Inner projections for two electrons on a sphere around a magnetic monopole

Two electrons on a sphere that is pierced evenly by two flux quanta have H = ½(π₁² + π₂²) + V, with V = 3/r along the chord r, for unit radius. For a radius of 3 bohr the energy is E/9 hartree. The π are kinetic momenta, every Landau level is kept, and there is no Zeeman term. E is the lowest level with total angular momentum 0, whose states are spatially symmetric.

Bounds are rounded outwards (lower ones down, upper ones up). Gaps come from the printed numbers.

Write the state as f(r) times the free state in the lowest Landau level. On f, H = 1 + K + V, and means ⟨…⟩ have the weight r⁵ on [0, 2]. Here Krᵏ = ¼k(k + 6) rᵏ − k(k + 4) rᵏ⁻², so Kr = −5/r + (7/4)r and Kr² = −12 + 4r². Its levels are 0, 4, 10, … ⟨Krᵏ⟩ = 0 and ⟨r⟩ = 12/7 give ⟨r⁻¹⟩ = 3/5, ⟨r²⟩ = 3, ⟨r³⟩ = 16/3, ⟨r⁴⟩ = 48/5 and ⟨r⁵⟩ = 192/11.

Schwarz's inequality gives V ≥ |g⟩⟨g|/⟨g²/V⟩ for any g. Choosing g = (K − ε)f makes this weaker repulsion solvable: it lifts as many of K's levels above ε as the quadratic form G = ⟨fg⟩ + ⟨g²/V⟩ has negative directions. Try f = 1 + (3/5)r, with Kf = −3/r + (21/20)r and 1/V = r/3:
⟨f²⟩ = ⟨1 + (6/5)r + (9/25)r²⟩ = 1 + 72/35 + 27/25 = 724/175
⟨f Kf⟩ = ⟨−3/r − 9/5 + (21/20)r + (63/100)r²⟩ = −9/5 − 9/5 + 9/5 + 189/100 = 9/100
⟨rf²⟩ = ⟨r + (6/5)r² + (9/25)r³⟩ = 12/7 + 18/5 + 48/25 = 1266/175
⟨rf Kf⟩ = ⟨−3 − (9/5)r + (21/20)r² + (63/100)r³⟩ = −3 − 108/35 + 63/20 + 84/25 = 297/700
⟨r(Kf)²⟩ = ⟨9/r − (63/10)r + (441/400)r³⟩ = 27/5 − 54/5 + 147/25 = 12/25.
So G ≈ 0.25000 − 4.4200ε + 2.4114ε², negative from 0.058 to 1.775. Hence E − 1 ≥ 1.774. This f has the exact cusp, so (K + V)f = 9/5 + (21/20)r, with mean 1.77452 and variance 3.22×10⁻⁶. Temple's bound with the free level 4 is 1.774.

At ε = 1.774, one level must be lifted:
f = 1 + 0.6r + 0.0012r²
g = −3/r − 1.7884 − 0.0144r + 0.0026712r²
⟨fg⟩ ≈ ⟨−3/r − 3.5884 − 1.09104r − 0.00811488r² + 0.00158544r³ + 3.205440×10⁻⁶r⁴⟩ ≈ −7.27461
⟨g²/V⟩ ≈ ⟨3/r + 3.5768 + 1.094925r + 0.01182624r² − 0.003115663r³ − 0.00002564352r⁴ + 2.378436×10⁻⁶r⁵⟩ ≈ 7.27247.
G ≈ −0.00214 < 0, so E − 1 ≥ 1.774. Bazley's projection on 1, 2, 4, 8 and 16 of K's eigenfunctions gives 1.750, 1.7721, 1.77434, 1.7745068 and 1.77451548.

Building f from the first n of 1, r, r², …, with Rayleigh–Ritz in the same, encloses E − 1. Gaps are relative to V's shift of this level, about 1.77.
n | lower | upper | gap | time
2 | 1.77451577 | 1.77451590 | 7.3×10⁻⁶% | 8 ms
3 | 1.77451586495 | 1.77451586565 | 4.0×10⁻⁸% | 9 ms
So 2.77451586495 ≤ E ≤ 2.77451586565.